# A lower bound from sets of anticommuting Pauli strings: the out-of-plane π electrons of hydrazoic acid

Hydrazoic acid (HN₃, SMILES N=[N+]=[N-], with its heavy atoms numbered from the left). Bond lengths in Å: N1–N2 1.19; N2–N3 1.12. We keep 4 electrons in 3 localized RHF/def2-SVP orbitals, and freeze the other 18. Filled in the mean field: 1 = π(N1–N2), 2 = π(N2–N3). Empty: 3 = π*(N1–N2–N3). Only the repulsion integrals that round to at least 20 millihartree in size are kept, and the mean field of the others is included in h.

H = Σ h_pq E_pq + ½ Σ (pq|rs) (E_pq E_rs − δ_qr E_ps), where E_pq = a†_p↑ a_q↑ + a†_p↓ a_q↓. It is defined by these rounded integrals, in units of 10 millihartree, with h_pq = h_qp and (pq|rs) = (qp|rs) = (rs|pq). Any others are zero.
h11 = −170, h22 = −184, h33 = −140, h12 = −18, h13 = 7, h23 = 13
(11|11) = 56, (11|22) = 33, (11|33) = 44, (22|22) = 58, (22|33) = 52, (33|33) = 54
(12|12) = 3, (13|13) = 11, (23|23) = 14
(11|12) = 3, (11|13) = 9, (11|23) = −8, (22|13) = −11, (22|23) = 3, (33|12) = 2, (33|13) = −5, (33|23) = −4
(12|23) = −6

Proved bounds are rounded outwards, and the gaps between them come from the printed numbers. Means, estimates and other approximate numbers below are rounded one at a time, so a list of them can miss its exact total in the last digit, and one that shows as zero may just be small. The bounds and gains that are used to compare choices come from unrounded coefficients, so a proof with rounded ones can differ from them. Choices that are combined are tuned again together, so their gains do not simply add.

The aim is to bound the lowest energy E with two up and two down electrons from below, mainly by using which terms of H anticommute.

## Pauli strings

Give each spin orbital a qubit, and write a string as its 3 up qubits, a dot and its 3 down qubits. The Jordan–Wigner mapping turns an occupation into (1 − Z)/2, and a hop a†_p a_q + a†_q a_p into (XZ…ZX + YZ…ZY)/2, running from p to q. With fixed numbers of up and down electrons, exchanging X and Y in a half that has an even number of each, as all of ours do, leaves a string's mean unchanged, and so does exchanging the two halves, in a ground state that is even or odd under reversing all spins. So we may add up the coefficients of such equivalent strings, and later use whichever of them is convenient. Then E is the mean, in that ground state, of
−337 + 72 ZII·III + 78.5 IZI·III + 29.5 IIZ·III + 15 ZZI·III + 16.5 ZIZ·III + 14 ZII·ZII + 16.5 ZII·IZI + 22 ZII·IIZ + 19 IZZ·III + 14.5 IZI·IZI + 26 IZI·IIZ + 13.5 IIZ·IIZ − 29 XXI·III − 2 XXZ·III − 3 XXI·ZII − 2 XXI·IIZ + 5 XIX·III + 2 XZX·III − 9 XZX·ZII + 11 XZX·IZI + 5 XZX·IIZ + 9 IXX·III + 8 ZXX·III + 8 IXX·ZII − 3 IXX·IZI + 4 IXX·IIZ + 3 XXI·XXI − 12 XXI·IXX + 11 XZX·XZX + 14 IXX·IXX

Each string P has P² = 1, so 1 ± P = (1 ± P)²/2 is a square. Bounding every string by itself gives E ≥ −337 − 477 = −814.

## A trial state

H is small enough to diagonalize numerically, so we use the ground state and its energy to choose a short trial state, allowing up to nine configurations and 36 determinants in all. For an upper bound, mix these configurations, where |↑↓2⟩ means a†_1↑ a†_2↓ a†_3↑ a†_3↓ acting on the vacuum, and so on:
φ1 = |220⟩
φ2 = |202⟩
φ3 = |022⟩
φ4 = |↑↓2⟩ − |↓↑2⟩
The determinant |220⟩ has the energy −2·170 − 2·184 + 56 + 58 + 4·33 − 2·3 = −468. By the Slater–Condon rules, the lower triangle of ⟨φi|H + 468|φj⟩ is
φ1: 0
φ2: 14, 112
φ3: 11, 3, 112
φ4: 0, −22, −28, 182
Take ψ = 50 φ1 − 6 φ2 − 5 φ3 − φ4. Then ⟨ψ|H + 468|ψ⟩ = −7250 and ⟨ψ|ψ⟩ = 2563, so E ≤ −468 − 7250/2563 ≤ −470.82.

## Using the numbers of electrons

A term c P wastes |c| + c ⟨P⟩, which we work out, like the later slacks and sums of squares, from unrounded means. In ψ, the strings with only Z waste about 208.7, and the others waste 134.4. But the numbers of electrons are fixed, so
M↑ = 1 + ZII·III + IZI·III + IIZ·III
is zero. So we can add ½ (M B + B M) for any B, which is the product M B without the pairs of strings that anticommute. Each string in B adds its coefficient to all its products with a single Z, so it can reduce several of them at once. We can also subtract a product (1 ± P)(1 ± P′) of commuting strings, which is a square, and wastes little if one factor nearly vanishes in ψ. We let B have a constant, each single Z and each hop with a nonzero (pq|rr), and allow every product in which P and P′ are single Z, or are ZZ that share a Z. We expect good multiples to cancel the strings whose signs are wrong for ψ, and to leave large ones with the right sign, as the next step will need those. To find the multiples, we don't use ψ, but look ahead, and tune them for a high bound together with sets of anticommuting strings of any size, with a small penalty on the products. We keep those multiples throughout, though others may suit single strings or pairs better. With multiples that were tuned numerically, together with anticommuting sets, adding
M↑ (−14.75 − 4.5 ZII·III − 10.5 IZI·III − 1.25 IIZ·III − 8.5 III·ZII − 12.5 III·IZI − 13.5 III·IIZ + 2 XXI·III − 1.75 XZX·III − 5 IXX·III − 0.25 III·XZX − 4 III·IXX)
and subtracting
5.5(1 + ZII·III)(1 + III·ZII) + 2(1 + IZI·III)(1 + III·IZI)
leaves the constant −375.5 and these strings.

| string | coefficient | mean in ψ |
| --- | --- | --- |
| ZII·III | 33.25 | −0.98 |
| IZI·III | 36.75 | −0.97 |
| ZIZ·III | 10.75 | −0.97 |
| ZII·IZI | −4.5 | 0.95 |
| IZZ·III | 7.25 | −0.98 |
| XXI·III | −27 | 0.01 |
| XXI·ZII | −3 | 0.00 |
| XXI·IIZ | −2 | −0.01 |
| XIX·III | 3.25 | 0.00 |
| XZX·ZII | −9.25 | 0.00 |
| XZX·IZI | 10.75 | 0.00 |
| XZX·IIZ | 4.75 | 0.00 |
| ZXX·III | 3 | 0.00 |
| IXX·ZII | 4 | 0.00 |
| IXX·IZI | −7 | 0.00 |
| XXI·XXI | 3 | 0.02 |
| XXI·IXX | −12 | 0.00 |
| XZX·XZX | 11 | −0.20 |
| IXX·IXX | 14 | −0.23 |

The products waste about 0.3. Now the strings with only Z waste about 2.4 and the others 108.4, and bounding each by itself gives E ≥ −375.5 − 206.5 = −582.

## Pairs of anticommuting strings

Two strings anticommute when the number of places at which they have different letters, neither of them I, is odd. If all the strings in A = Σ c P anticommute with each other, their cross terms cancel and A² = Σ c². So for any r ≥ √(Σ c²), r + A ≥ (r + A)²/2r ≥ 0, and the whole set costs r in place of Σ |c|. We take r to be that root, rounded up. A small term x that joins a large term z then adds only about x²/2z. So we expect a string whose mean is small to do best with a partner that is large and already has the right sign. A large string can be divided among several sets, and it is best divided in proportion to the sizes of its partners.

Searching numerically through the 133 inequivalent pairs for the best bound, and then dropping any that add little, gives these.

| set | r | slack in ψ |
| --- | --- | --- |
| 14.85 ZII·III − 13.9 XXI·III | 20.35 | 5.68 |
| 10.75 ZIZ·III − 10.1 XXI·III | 14.76 | 4.23 |
| −3 XXI·III + 3.25 YIY·III | 4.43 | 4.40 |
| 6.9 ZII·III − 6.45 XZX·ZII | 9.45 | 2.69 |
| −3 XXI·ZII − 2.8 XZX·ZII | 4.11 | 4.11 |
| 11.5 ZII·III + 10.75 XZX·IZI | 15.75 | 4.48 |
| 3.5 IZZ·III + 4.75 XZX·IIZ | 5.91 | 2.48 |
| 8.4 IZI·III − 7 IYY·IZI | 10.94 | 2.78 |
| 4 IYY·ZII + 3 YYI·XXI | 5 | 5.07 |
| 3 ZXX·III − 2.5 XXI·IXX | 3.91 | 3.91 |
| 3.75 IZZ·III + 5 XZX·XZX | 6.25 | 1.60 |
| −4.5 ZII·IZI + 6 XZX·YZY | 7.5 | 2.04 |
| 11.5 IZI·III − 9.5 IYY·XXI | 14.92 | 3.75 |
| 16.85 IZI·III + 14 IYY·IYY | 21.91 | 2.27 |

That leaves, outside any set,
−2 XXI·IIZ
whose sizes add up to 2, with a slack of about 2.02 in ψ.
Hence E ≥ −375.5 − 20.35 − 14.76 − 4.43 − 9.45 − 4.11 − 15.75 − 5.91 − 10.94 − 5 − 3.91 − 6.25 − 7.5 − 14.92 − 21.91 − 2 = −522.69.

## Larger sets

The same square shows that the means of anticommuting strings obey the uncertainty relation Σ ⟨P⟩² ≤ 1. The bound above, with its best shares, would be reached if each string had the mean −c/r of its set, or ±1 outside any set. A larger set can help only if those means break the relation. Repeat the numerical search, with sets of any size. Its result includes ten larger sets. The table has the three with the largest r, and for comparison four random sets, cut to their three largest strings. The last column is what each would add alone to the pairs' bound (computed, not proved).

| source | strings | means that reach the bound | their sum of squares | the same sum in ψ | gain |
| --- | --- | --- | --- | --- | --- |
| the search | IZI·III, XXI·III, IYY·IZI, IYY·XXI, IYY·IYY | −0.77, 0.68, 0.64, 0.64, −0.64 | 2.28 | 1.00 | 14.3 |
| the search | ZII·III, XXI·III, XZX·ZII, XZX·XZX | −0.73, 0.68, 0.68, −0.80 | 2.11 | 1.00 | 8.6 |
| the search | ZII·III, XXI·III, XZX·IZI | −0.73, 0.68, −0.68 | 1.47 | 0.96 | 5.0 |
| random | IZI·III, YYI·IYY, IXX·IYY | −0.77, 0.64, −0.64 | 1.41 | 1.00 | 4.2 |
| random | XXI·III, XZX·YZY, IYY·IYY | 0.68, −0.80, −0.64 | 1.52 | 0.09 | 1.6 |
| random | XZX·IZI, IIZ·XZX, IZI·IXX | −0.68, −0.80, 0.64 | 1.52 | 0.00 | 1.4 |
| random | IZI·IXX, IXX·XXI, IYY·IYY | 0.64, 0.64, −0.64 | 1.22 | 0.05 | 0.2 |

In full, that search gives these sets.

| set | r | slack in ψ |
| --- | --- | --- |
| 3.3 IZZ·III − 1.3 XXI·III + 3.25 YIY·III | 4.82 | 1.58 |
| 14.6 ZII·III − 4.9 XXI·III + 10.75 XZX·IZI | 18.79 | 4.44 |
| 6 IZI·III − 1.8 XXI·III + 3 ZXX·III | 6.95 | 1.11 |
| 14.85 ZII·III − 5 XXI·III − 9.25 XZX·ZII + 5.9 XZX·XZX | 19.13 | 3.39 |
| 3.95 IZZ·III − 1.5 XXI·ZII + 1.6 XZX·IIZ + 3 XXI·XXI + 1.7 YZY·XZX | 5.69 | 1.56 |
| 3.8 ZII·III − 2 XXI·IIZ + 1.4 XZX·IIZ − 1.1 YYI·IXX + 1.5 YZY·YZY | 4.89 | 0.89 |
| 9.5 IZI·III − 2.9 XXI·III + 4 IYY·ZII − 2.5 IYY·XXI | 11 | 1.75 |
| −4.5 ZII·IZI − 1.6 XXI·III + 1.75 XZX·IIZ − 1.5 ZII·XXI − IZI·IYY + 1.9 XZX·YZY + 2 IYY·IYY | 6.07 | 0.93 |
| 21.25 IZI·III − 6.3 XXI·III − 4 IYY·IZI − 5.6 IYY·XXI + 8 IYY·IYY | 24.55 | 1.99 |
| 10.75 ZIZ·III − 3.2 XXI·III − 2 IYY·IZI − 2.8 IYY·XXI + 4 IYY·IYY | 12.4 | 1.00 |

Hence E ≥ −375.5 − 4.82 − 18.79 − 6.95 − 19.13 − 5.69 − 4.89 − 11 − 6.07 − 24.55 − 12.4 = −489.79.

## Result

So −489.79 ≤ E ≤ −470.82 is proved for this Hamiltonian. The window is 18.97 wide (about 190 millihartree). Diagonalizing in floating point gives E ≈ −470.90, which isn't part of the proof.

# The same method for the out-of-plane π electrons of hydrazoic acid with its N2–N3 bond stretched to 1.50 Å

Hydrazoic acid (HN₃, SMILES N=[N+]=[N-], with its heavy atoms numbered from the left), with its N2–N3 bond stretched from 1.12 to 1.50 Å. Bond lengths in Å: N1–N2 1.19. We keep 4 electrons in 3 localized RHF/def2-SVP orbitals, and freeze the other 18. Filled in the mean field: 1 = π(N1–N2), 2 = p(N3). Empty: 3 = π*(N1–N2). Only the repulsion integrals that round to at least 20 millihartree in size are kept, and the mean field of the others is included in h.

H = Σ h_pq E_pq + ½ Σ (pq|rs) (E_pq E_rs − δ_qr E_ps), where E_pq = a†_p↑ a_q↑ + a†_p↓ a_q↓. It is defined by these rounded integrals, in units of 10 millihartree, with h_pq = h_qp and (pq|rs) = (qp|rs) = (rs|pq). Any others are zero.
h11 = −168, h22 = −160, h33 = −133, h12 = −8, h13 = 12
(11|11) = 55, (11|22) = 26, (11|33) = 54, (22|22) = 63, (22|33) = 32, (33|33) = 56
(13|13) = 16, (23|23) = 5
(11|23) = −7, (22|12) = 2, (22|13) = −6, (22|23) = 10, (33|13) = −2, (33|23) = −6
(12|13) = −4

The aim is to bound the lowest energy E with two up and two down electrons from below, mainly by using which terms of H anticommute.

## Pauli strings

Give each spin orbital a qubit, and write a string as its 3 up qubits, a dot and its 3 down qubits. With fixed numbers of up and down electrons, exchanging X and Y in a half that has an even number of each, as all of ours do, leaves a string's mean unchanged, and so does exchanging the two halves, in a ground state that is even or odd under reversing all spins. So we may add up the coefficients of such equivalent strings, and later use whichever of them is convenient. Then E is the mean, in that ground state, of
−316 + 68.5 ZII·III + 73 IZI·III + 29.5 IIZ·III + 13 ZZI·III + 19 ZIZ·III + 13.75 ZII·ZII + 13 ZII·IZI + 27 ZII·IIZ + 13.5 IZZ·III + 15.75 IZI·IZI + 16 IZI·IIZ + 14 IIZ·IIZ − 14 XXI·III − 2 XXI·IZI + 6 XIX·III + 10 XZX·III + 6 XZX·IZI + 2 XZX·IIZ − 6 IXX·III + 3 ZXX·III + 7 IXX·ZII − 10 IXX·IZI + 6 IXX·IIZ − 8 XXI·XZX + 16 XZX·XZX + 5 IXX·IXX

Bounding every string by itself gives E ≥ −316 − 417 = −733.

## A trial state

H is small enough to diagonalize numerically, so we use the ground state and its energy to choose a short trial state, allowing up to nine configurations and 36 determinants in all. For an upper bound, mix these configurations, where |220⟩ means a†_1↑ a†_1↓ a†_2↑ a†_2↓ acting on the vacuum, and so on:
φ1 = |220⟩
φ2 = |022⟩
φ3 = |202⟩
The determinant |220⟩ has the energy −2·168 − 2·160 + 55 + 63 + 4·26 = −434. By the Slater–Condon rules, the lower triangle of ⟨φi|H + 434|φj⟩ is
φ1: 0
φ2: 16, 85
φ3: 5, 0, 127
Take ψ = 20 φ1 − 4 φ2 − φ3. Then ⟨ψ|H + 434|ψ⟩ = −1273 and ⟨ψ|ψ⟩ = 417, so E ≤ −434 − 1273/417 ≤ −437.05.

## Using the numbers of electrons

A term c P wastes |c| + c ⟨P⟩, which we work out, like the later slacks and sums of squares, from unrounded means. In ψ, the strings with only Z waste about 201.6, and the others waste 94.4. But the numbers of electrons are fixed, so
M↑ = 1 + ZII·III + IZI·III + IIZ·III
is zero. So we can add ½ (M B + B M) for any B, which is the product M B without the pairs of strings that anticommute. With multiples that were tuned numerically, together with anticommuting sets, adding
M↑ (−34.75 − 3 ZII·III − 10 IZI·III − 0.25 IIZ·III − 13.75 III·ZII − 18.75 III·IZI − 6 XZX·III − 2 III·XZX + 2.25 III·IXX)
and subtracting
4(1 + IZI·III)(1 − III·IIZ) + 0.75(1 − IIZ·III)(1 − III·IIZ) + 13.25(1 + ZIZ·III)(1 + ZII·IIZ)
leaves the constant −382 and these strings.

| string | coefficient | mean in ψ |
| --- | --- | --- |
| ZII·III | 17 | −0.92 |
| IZI·III | 5.5 | −1.00 |
| ZIZ·III | 2.5 | −1.00 |
| ZII·IZI | −19.5 | 0.92 |
| IZZ·III | 3.25 | −0.92 |
| IZI·IZI | −3 | 1.00 |
| IZI·IIZ | 1.25 | −0.92 |
| XXI·III | −14 | 0.00 |
| XXI·IZI | −2 | 0.00 |
| XZX·III | 2 | 0.00 |
| XZX·ZII | −2 | 0.00 |
| XZX·IZI | 4 | 0.00 |
| IXX·III | −3.75 | 0.00 |
| ZXX·III | 3 | 0.00 |
| IXX·ZII | 9.25 | 0.00 |
| IXX·IZI | −7.75 | 0.00 |
| IXX·IIZ | 8.25 | 0.00 |
| XXI·XZX | −8 | 0.00 |
| XZX·XZX | 16 | −0.38 |
| IXX·IXX | 5 | −0.10 |

The products waste about 0.3. Now the strings with only Z waste about 3.3 and the others 78.4, and bounding each by itself gives E ≥ −382 − 137 = −519.

## Pairs of anticommuting strings

Searching numerically through the 133 inequivalent pairs for the best bound, and then dropping any that add little, gives these.

| set | r | slack in ψ |
| --- | --- | --- |
| 11.5 ZII·III − 11.5 XXI·III | 16.27 | 5.65 |
| −1.5 ZII·IZI + 2 XZX·III | 2.5 | 1.12 |
| −1.5 ZII·IZI − 2 XZX·ZII | 2.5 | 1.12 |
| −3.1 ZII·IZI + 4 XZX·IZI | 5.07 | 2.22 |
| 5.5 IZI·III + 4.85 IYY·ZII | 7.34 | 1.87 |
| 2.5 ZIZ·III + 2.2 IYY·ZII | 3.34 | 0.85 |
| −1.5 ZII·IZI − 2 IZI·XXI | 2.5 | 1.12 |
| −2.9 ZII·IZI − 3.75 III·IYY | 4.75 | 2.09 |
| 2.5 IYY·IIZ + 2.2 ZII·IYY | 3.34 | 3.34 |
| −3 IZI·IZI − 3.9 IZI·IYY | 4.93 | 1.93 |
| 3 ZXX·III − 3.85 IZI·IYY | 4.89 | 4.89 |
| 5.5 ZII·III − 5.5 XZX·XXI | 7.78 | 2.70 |
| −2.5 XXI·III − 2.5 XZX·XXI | 3.54 | 3.54 |
| −9 ZII·IZI + 11.7 XZX·XZX | 14.77 | 2.01 |
| 3.25 IZZ·III + 4.3 XZX·XZX | 5.4 | 0.75 |
| 5.75 IYY·IIZ + 5 IYY·IXX | 7.62 | 7.14 |

That leaves, outside any set,
1.25 IZI·IIZ
whose sizes add up to 1.25, with a slack of about 0.10 in ψ.
Hence E ≥ −382 − 16.27 − 2.5 − 2.5 − 5.07 − 7.34 − 3.34 − 2.5 − 4.75 − 3.34 − 4.93 − 4.89 − 7.78 − 3.54 − 14.77 − 5.4 − 7.62 − 1.25 = −479.79.

## Larger sets

Repeat the numerical search, with sets of any size. Its result includes ten larger sets. The table has the three with the largest r, and for comparison four random sets, cut to their three largest strings. The last column is what each would add alone to the pairs' bound (computed, not proved).

| source | strings | means that reach the bound | their sum of squares | the same sum in ψ | gain |
| --- | --- | --- | --- | --- | --- |
| the search | ZII·III, XXI·III, XZX·ZII, XZX·XXI, XZX·XZX | −0.71, 0.71, 0.79, 0.71, −0.79 | 2.76 | 1.00 | 11.1 |
| the search | ZII·IZI, XXI·IZI, XZX·ZII, III·XXI, IIZ·IYY, XZX·XZX, IXX·IYY | 0.61, 0.79, 0.79, 0.71, −0.75, −0.79, −0.66 | 3.76 | 1.00 | 14.5 |
| the search | ZII·IZI, XZX·ZII, III·XXI, ZII·IYY, YYI·XZX, YZY·XZX | 0.61, 0.79, 0.71, −0.66, 0.71, −0.79 | 3.07 | 0.99 | 10.1 |
| random | IZI·III, XXI·IZI, ZXX·III | −0.75, 0.79, −0.61 | 1.57 | 0.99 | 0.7 |
| random | ZIZ·III, IYY·IZI, IXX·IXX | −0.75, 0.79, −0.66 | 1.63 | 1.00 | 1.1 |
| random | XXI·III, IYY·ZII, XZX·YZY | 0.71, −0.66, −0.79 | 1.57 | 0.15 | 2.1 |
| random | IZI·IXX, XXI·YZY, YZY·YYI | 0.79, 0.71, 0.71 | 1.63 | 0.00 | 1.4 |

In full, that search gives these sets.

| set | r | slack in ψ |
| --- | --- | --- |
| 3.25 IZZ·III − 0.8 XXI·III + 2 XZX·III | 3.9 | 0.90 |
| 4.6 IZI·III − 1.2 XXI·III − 3.75 IYY·III | 6.06 | 1.48 |
| 2.5 ZIZ·III − 0.7 XXI·III + 2 ZXX·III | 3.28 | 0.79 |
| −2.2 IZI·IZI − 0.9 XXI·III + 2.8 IYY·ZII − 2.5 IZI·IXX − 0.8 XZX·YYI | 4.52 | 2.32 |
| −0.8 IZI·IZI + ZXX·III + IIZ·IXX − 0.3 XXI·XZX − 0.3 YZY·XXI | 1.68 | 0.88 |
| 17 ZII·III − 3.9 XXI·III − 0.9 XZX·ZII − 3.2 XZX·XXI + 7.5 XZX·XZX | 19.28 | 0.71 |
| −6.5 ZII·IZI − 0.5 XZX·ZII − 2.1 III·XXI + 6.45 ZII·IYY − 1.8 YYI·XZX + 4 YZY·XZX | 10.39 | 2.89 |
| −7.1 ZII·IZI − 2 XXI·IZI − 0.6 XZX·ZII − 2.3 III·XXI + 6.55 IIZ·IYY + 4.5 XZX·XZX + 2.6 IXX·IYY | 11.41 | 2.91 |
| 0.9 IZI·III − 0.2 XXI·III + 0.7 IYY·IIZ + 0.3 IYY·IXX | 1.2 | 0.28 |
| −5.9 ZII·IZI + 4 XZX·IZI − 1.9 III·XXI − 5.25 IZI·IYY − 1.6 XXI·XZX + 2.1 IYY·IYY | 9.44 | 3.82 |

That leaves, outside any set,
1.25 IZI·IIZ
whose sizes add up to 1.25, with a slack of about 0.10 in ψ.
Hence E ≥ −382 − 3.9 − 6.06 − 3.28 − 4.52 − 1.68 − 19.28 − 10.39 − 11.41 − 1.2 − 9.44 − 1.25 = −454.41.

## Result

So −454.41 ≤ E ≤ −437.05 is proved for this Hamiltonian. The window is 17.36 wide (about 174 millihartree). Diagonalizing in floating point gives E ≈ −437.16, which isn't part of the proof.

# The same method for the out-of-plane π electrons of hydrazoic acid with its N2–N3 bond stretched to 2.10 Å

Hydrazoic acid (HN₃, SMILES N=[N+]=[N-], with its heavy atoms numbered from the left), with its N2–N3 bond stretched from 1.12 to 2.10 Å. Bond lengths in Å: N1–N2 1.19. We keep 4 electrons in 3 localized RHF/def2-SVP orbitals, and freeze the other 18. Filled in the mean field: 1 = π(N1–N2), 2 = p(N3). Empty: 3 = π*(N1–N2). Only the repulsion integrals that round to at least 20 millihartree in size are kept, and the mean field of the others is included in h.

H = Σ h_pq E_pq + ½ Σ (pq|rs) (E_pq E_rs − δ_qr E_ps), where E_pq = a†_p↑ a_q↑ + a†_p↓ a_q↓. It is defined by these rounded integrals, in units of 10 millihartree, with h_pq = h_qp and (pq|rs) = (qp|rs) = (rs|pq). Any others are zero.
h11 = −154, h22 = −148, h33 = −121, h12 = −2, h13 = 8, h23 = 1
(11|11) = 55, (11|22) = 19, (11|33) = 55, (22|22) = 68, (22|33) = 21, (33|33) = 59
(13|13) = 17
(11|23) = −2, (22|13) = −4, (22|23) = 4, (33|13) = −2, (33|23) = −3

The aim is to bound the lowest energy E with two up and two down electrons from below, mainly by using which terms of H anticommute.

## Pauli strings

Give each spin orbital a qubit, and write a string as its 3 up qubits, a dot and its 3 down qubits. With fixed numbers of up and down electrons, exchanging X and Y in a half that has an even number of each, as all of ours do, leaves a string's mean unchanged, and so does exchanging the two halves, in a ground state that is even or odd under reversing all spins. So we may add up the coefficients of such equivalent strings, and later use whichever of them is convenient. Then E is the mean, in that ground state, of
−291 + 61 ZII·III + 74 IZI·III + 24 IIZ·III + 9.5 ZZI·III + 19 ZIZ·III + 13.75 ZII·ZII + 9.5 ZII·IZI + 27.5 ZII·IIZ + 10.5 IZZ·III + 17 IZI·IZI + 10.5 IZI·IIZ + 14.75 IIZ·IIZ − 4 XXI·III + 4 XIX·III + 6 XZX·III + 4 XZX·IZI + 2 XZX·IIZ − IXX·III + 2 ZXX·III + 2 IXX·ZII − 4 IXX·IZI + 3 IXX·IIZ + 17 XZX·XZX

Bounding every string by itself gives E ≥ −291 − 340 = −631.

## A trial state

H is small enough to diagonalize numerically, so we use the ground state and its energy to choose a short trial state, allowing up to nine configurations and 36 determinants in all. For an upper bound, mix these configurations, where |220⟩ means a†_1↑ a†_1↓ a†_2↑ a†_2↓ acting on the vacuum, and so on:
φ1 = |220⟩
φ2 = |022⟩
The determinant |220⟩ has the energy −2·154 − 2·148 + 55 + 68 + 4·19 = −405. By the Slater–Condon rules, the lower triangle of ⟨φi|H + 405|φj⟩ is
φ1: 0
φ2: 17, 78
Take ψ = 10 φ1 − 2 φ2. Then ⟨ψ|H + 405|ψ⟩ = −368 and ⟨ψ|ψ⟩ = 104, so E ≤ −405 − 368/104 ≤ −408.53.

## Using the numbers of electrons

A term c P wastes |c| + c ⟨P⟩, which we work out, like the later slacks and sums of squares, from unrounded means. In ψ, the strings with only Z waste about 180.0, and the others waste 42.5. But the numbers of electrons are fixed, so
M↑ = 1 + ZII·III + IZI·III + IIZ·III
is zero. So we can add ½ (M B + B M) for any B, which is the product M B without the pairs of strings that anticommute. With multiples that were tuned numerically, together with anticommuting sets, adding
M↑ (−35.25 − 2 ZII·III − 7.75 IZI·III − 0.25 IIZ·III − 13.75 III·ZII − 17 III·IZI − 4 XZX·III − 0.75 III·XZX − 2 III·IXX)
and subtracting
6.5(1 + IZI·III)(1 − III·IIZ) + (1 − IIZ·III)(1 − III·IIZ) + 13.75(1 + ZIZ·III)(1 + ZII·IIZ)
leaves the constant −357.5 and these strings.

| string | coefficient | mean in ψ |
| --- | --- | --- |
| ZII·III | 10 | −0.92 |
| IZI·III | 7.5 | −1.00 |
| IIZ·III | −3 | 0.92 |
| ZZI·III | −0.25 | 0.92 |
| ZIZ·III | 3 | −1.00 |
| ZII·IZI | −21.25 | 0.92 |
| IZZ·III | 2.5 | −0.92 |
| XXI·III | −4 | 0.00 |
| XZX·III | 1.25 | 0.00 |
| XZX·ZII | −0.75 | 0.00 |
| XZX·IZI | 3.25 | 0.00 |
| XZX·IIZ | 1.25 | 0.00 |
| IXX·III | −3 | 0.00 |
| ZXX·III | 2 | 0.00 |
| IXX·IZI | −6 | 0.00 |
| IXX·IIZ | 1 | 0.00 |
| XZX·XZX | 17 | −0.38 |

The products waste about 0.2. Now the strings with only Z waste about 2.8 and the others 33.0, and bounding each by itself gives E ≥ −357.5 − 87 = −444.5.

## Pairs of anticommuting strings

Searching numerically through the 89 inequivalent pairs for the best bound, and then dropping any that add little, gives these.

| set | r | slack in ψ |
| --- | --- | --- |
| 1.9 ZII·III − 1.6 XXI·III | 2.49 | 0.74 |
| 3 ZIZ·III − 2.4 XXI·III | 3.85 | 0.85 |
| 1.2 IZZ·III + 1.25 XZX·III | 1.74 | 0.63 |
| −4 ZII·IZI + 3.25 XZX·IZI | 5.16 | 1.47 |
| 1.3 IZZ·III + 1.25 XZX·IIZ | 1.81 | 0.61 |
| −3 IIZ·III − 2.4 IXX·III | 3.85 | 1.08 |
| 7.5 IZI·III − 6 IYY·IZI | 9.61 | 2.11 |
| −0.7 ZII·IZI − 0.6 III·IYY | 0.93 | 0.28 |
| −1.2 ZII·IZI + IIZ·IXX | 1.57 | 0.46 |
| −2.5 ZII·IZI + 2 III·ZXX | 3.21 | 0.90 |
| 8.1 ZII·III + 6.6 XZX·XZX | 10.45 | 0.43 |
| −12.85 ZII·IZI + 10.4 XZX·XZX | 16.54 | 0.68 |

That leaves, outside any set,
−0.25 ZZI·III − 0.75 XZX·ZII
whose sizes add up to 1, with a slack of about 0.77 in ψ.
Hence E ≥ −357.5 − 2.49 − 3.85 − 1.74 − 5.16 − 1.81 − 3.85 − 9.61 − 0.93 − 1.57 − 3.21 − 10.45 − 16.54 − 1 = −419.71.

## Larger sets

Repeat the numerical search, with sets of any size. Its result includes eight larger sets. The table has the three with the largest r, and for comparison four random sets, cut to their three largest strings. The last column is what each would add alone to the pairs' bound (computed, not proved).

| source | strings | means that reach the bound | their sum of squares | the same sum in ψ | gain |
| --- | --- | --- | --- | --- | --- |
| the search | ZII·IZI, XXI·III, XZX·IIZ, IZI·IXX, XZX·XZX | 0.78, 0.63, −0.71, 0.62, −0.63 | 2.29 | 1.00 | 3.5 |
| the search | ZII·III, XXI·III, XZX·IIZ, XZX·XZX | −0.78, 0.63, −0.71, −0.63 | 1.90 | 1.00 | 2.0 |
| the search | ZII·IZI, XZX·IZI, III·XXI, III·IYY | 0.78, −0.63, 0.63, 0.63 | 1.79 | 0.85 | 1.7 |
| random | ZZI·III, XZX·IZI, IXX·IZI | 1.00, −0.63, 0.62 | 1.79 | 0.85 | 0.1 |
| random | XZX·ZII, IXX·IZI, XZX·XZX | 1.00, 0.62, −0.63 | 1.79 | 0.15 | 0.4 |
| random | XZX·IIZ, IXX·IIZ, YZY·XZX | −0.71, −0.63, −0.63 | 1.29 | 0.15 | 0.1 |
| random | ZYY·III, IIZ·IXX, XZX·YZY | −0.63, −0.63, −0.63 | 1.19 | 0.15 | 0.1 |

In full, that search gives these sets.

| set | r | slack in ψ |
| --- | --- | --- |
| 4.1 IZI·III − 0.3 XXI·III − 1.2 IYY·III | 4.29 | 0.19 |
| 3 ZIZ·III − 0.3 XXI·III + 2 ZXX·III | 3.62 | 0.62 |
| −3 IIZ·III + 1.25 XZX·III − 0.9 IXX·IZI | 3.38 | 0.61 |
| 3.4 IZI·III − 0.3 XXI·III + IYY·IIZ | 3.56 | 0.16 |
| −5.4 ZII·IZI + 3.25 XZX·IZI − 0.5 III·XXI − 1.8 III·IYY | 6.58 | 1.60 |
| 2.5 IZZ·III − 0.2 XXI·III − 0.75 XZX·ZII + 1.5 XZX·XZX | 3.02 | 0.14 |
| 10 ZII·III − 0.9 XXI·III + 0.5 XZX·IIZ + 5.8 XZX·XZX | 11.61 | 0.15 |
| −15.85 ZII·IZI − 1.5 XXI·III + 0.75 XZX·IIZ − 5.1 IZI·IXX + 9.7 XZX·XZX | 19.35 | 0.99 |

That leaves, outside any set,
−0.25 ZZI·III
whose sizes add up to 0.25, with a slack of about 0.02 in ψ.
Hence E ≥ −357.5 − 4.29 − 3.62 − 3.38 − 3.56 − 6.58 − 3.02 − 11.61 − 19.35 − 0.25 = −413.16.

## Result

So −413.16 ≤ E ≤ −408.53 is proved for this Hamiltonian. The window is 4.63 wide (about 46 millihartree). Diagonalizing in floating point gives E ≈ −408.60, which isn't part of the proof.